Pairing of 6 active protons in the orbits above ⁷⁸Ni: quasi-spin bounds

Above a frozen core, the model keeps four levels (f5/2, p3/2, p1/2, g9/2) at ε = 0, 1.1, 2.5, 4 MeV, with room for Ω = 3, 2, 1, 5 time-reversed pairs. All 6 protons are paired (seniority 0). With p_j pairs in level j, and S₊ = Σ S_j₊ creating a pair in any state,
H = 2.2 p₂ + 5 p₃ + 8 p₄ − G S₊S₋, G = 0.2 MeV.
Bound the lowest energy E in this sector.

Bounds are rounded outwards (lower ones down, upper ones up), and the terms that go into them to the safe side. Gaps come from the printed numbers, unless stated otherwise.

The levels are quasi-spins 3/2, 1, 1/2, 5/2, with S_j₊S_j₋ = p_j(Ω_j − p_j + 1). The Fermi sea p = (3, 0, 0, 0) gives E ≤ 0 − 0.2·(3·1) = −0.6. The total quasi-spin is ≤ 11/2, so its Casimir gives S₊S₋ ≤ 3·9 = 27 and E ≥ 0 − 0.2·27 = −5.4. The state φ that attains 27 fills each level to 3/11, and has energy (3/11)·49.4 − 5.4 ≤ 8.073.

Schur complement. The state φ draws 3 of 11 places without replacement, so its energy variance is (3·8/10)·[354.68/11 − (49.4/11)²] ≤ 28.9809. Orthogonal to φ the quasi-spin is ≤ 9/2, so S₊S₋ ≤ 2·8 and H ≥ 0 − 0.2·16 = −3.2. With φ's energy rounded down, the lower root of (8.0727 − E)(−3.2 − E) = 28.9809 gives E ≥ −5.358.

Two-level pieces. Write H as a sum of three pieces, each with one step of the spectrum and a share of G, so that E is at least the sum of their minima. With q pairs above level k, a piece is tridiagonal in q, for two quasi-spins that Perron–Frobenius makes maximal.
k | piece | quasi-spins | q | lowest ≥
1 | 2.2 q − 0.132 S₊S₋ | 3/2, 4 | 0 to 3 | −0.7924
2 | 2.8 q − 0.066 S₊S₋ | 5/2, 3 | 0 to 3 | −0.6882
3 | 3 q − 0.002 S₊S₋ | 3, 5/2 | 0 to 3 | −0.0241
Piece 1 has diagonal (−0.396, 0.616, 2.156, 4.224) and off-diagonal −0.132·(√24, √56, √54). Shifted by 0.7924, its pivots are 0.396, 0.353, 0.188, 0.0088 > 0.
Piece 2 has diagonal (−0.594, 1.876, 4.61, 7.608) and off-diagonal −0.066·(√54, √80, √60). Shifted by 0.6882, its pivots are 0.0942, 0.0671, 0.107, 5.9 > 0.
Piece 3 has diagonal (−0.024, 2.97, 5.972, 8.982) and off-diagonal −0.002·(√60, √80, √54). Shifted by 0.0241, its pivots are 0.000100, 0.594, 6.00, 9.0 > 0.
Summing all three, E ≥ −1.505.

Barta. No off-diagonal element of H is positive, so E is at least the least local energy Hψ/ψ of any ψ > 0. With the amplitude Π x_j^p_j on each placement of the 3 pairs, Hψ/ψ = Σ 2ε_j p_j − G[3 + (Σ p_j/x_j)(Σ (Ω_j − p_j) x_j)]. For x = 1, 0.254, 0.15, 0.0935, the five lowest of the 15 fillings p and the highest are
(0, 2, 0, 1): 12.4 − 0.2·(3 + 18.5693·3.524) ≥ −1.288
(0, 2, 1, 0): 9.4 − 0.2·(3 + 14.5407·3.4675) ≥ −1.284
(3, 0, 0, 0): 0 − 0.2·(3 + 3·1.1255) ≥ −1.276
(0, 0, 0, 3): 24 − 0.2·(3 + 32.0856·3.845) ≥ −1.274
(0, 1, 0, 2): 18.2 − 0.2·(3 + 25.3274·3.6845) ≥ −1.064
(1, 0, 0, 2): 16 − 0.2·(3 + 22.3904·2.9385) ≥ 2.241
So E ≥ −1.288.

Cauchy–Schwarz. With weights w = 0.6134, 0.2135, 0.0428, 0.1303 of sum 1, S₊S₋ ≤ Σ S_j₊S_j₋/w_j, so H ≥ Σ f_j(p_j) with convex f_j:
f₁ = −(0.2/0.6134) p(4 − p), increments −0.978, −0.326, 0.326
f₂ = 2.2 p − (0.2/0.2135) p(3 − p), increments 0.326, 2.200
f₃ = 5 p − (0.2/0.0428) p(2 − p), increments 0.327
f₄ = 8 p − (0.2/0.1303) p(6 − p), increments 0.325, 3.395, 6.465, 9.535, 12.605
The 3 smallest increments end at 0.325 (next: 0.326) and give p = (2, 0, 0, 1), so E ≥ −1.3043 + 0 + 0 + 0.3254 ≥ −0.9789.

The projected BCS state (S₁₊ + 0.15 S₂₊ + 0.067 S₃₊ + 0.041 S₄₊)³|0⟩/3! has a squared norm of about 1.18, the t³ coefficient of (1 + t)³ (1 + 0.0225 t)² (1 + 0.004489 t) (1 + 0.001681 t)⁵. It has ⟨p⟩ ≈ 2.85, 0.119, 0.0121, 0.0226 and, from unrounded values, Σ 2ε_j⟨p_j⟩ ≤ 0.5026 and ⟨S₊S₋⟩ ≥ 7.19052, so E ≤ 0.5026 − 0.2·7.19052 ≤ −0.9355. Barta's least and greatest local energies Hψ/ψ for a converged ψ > 0 (15 components, 10 ms) give −0.9418 ≤ E ≤ −0.9417, with ⟨p⟩ ≈ 2.84, 0.126, 0.0124, 0.0240. That upper bound is a gain of 0.3417 MeV on the sea, of which this projected state misses 1.8%.

The column G = 0.2 gives the gap from each lower bound above to −0.9417, as a share of that gain. The other two use their own gains, and retuned, unrounded bounds.
method | G = 0.05 | G = 0.2 | G = 0.8 | time
Casimir | 8185% | 1305% | 113% | <1 ms
Schur | 17842% | 1292% | 55% | <1 ms
two-level pieces | 138% | 165% | 8.6% | 30 ms
Barta | 174% | 101% | 7.0% | 20 ms
Cauchy–Schwarz | 0.17% | 11% | 45% | 40 ms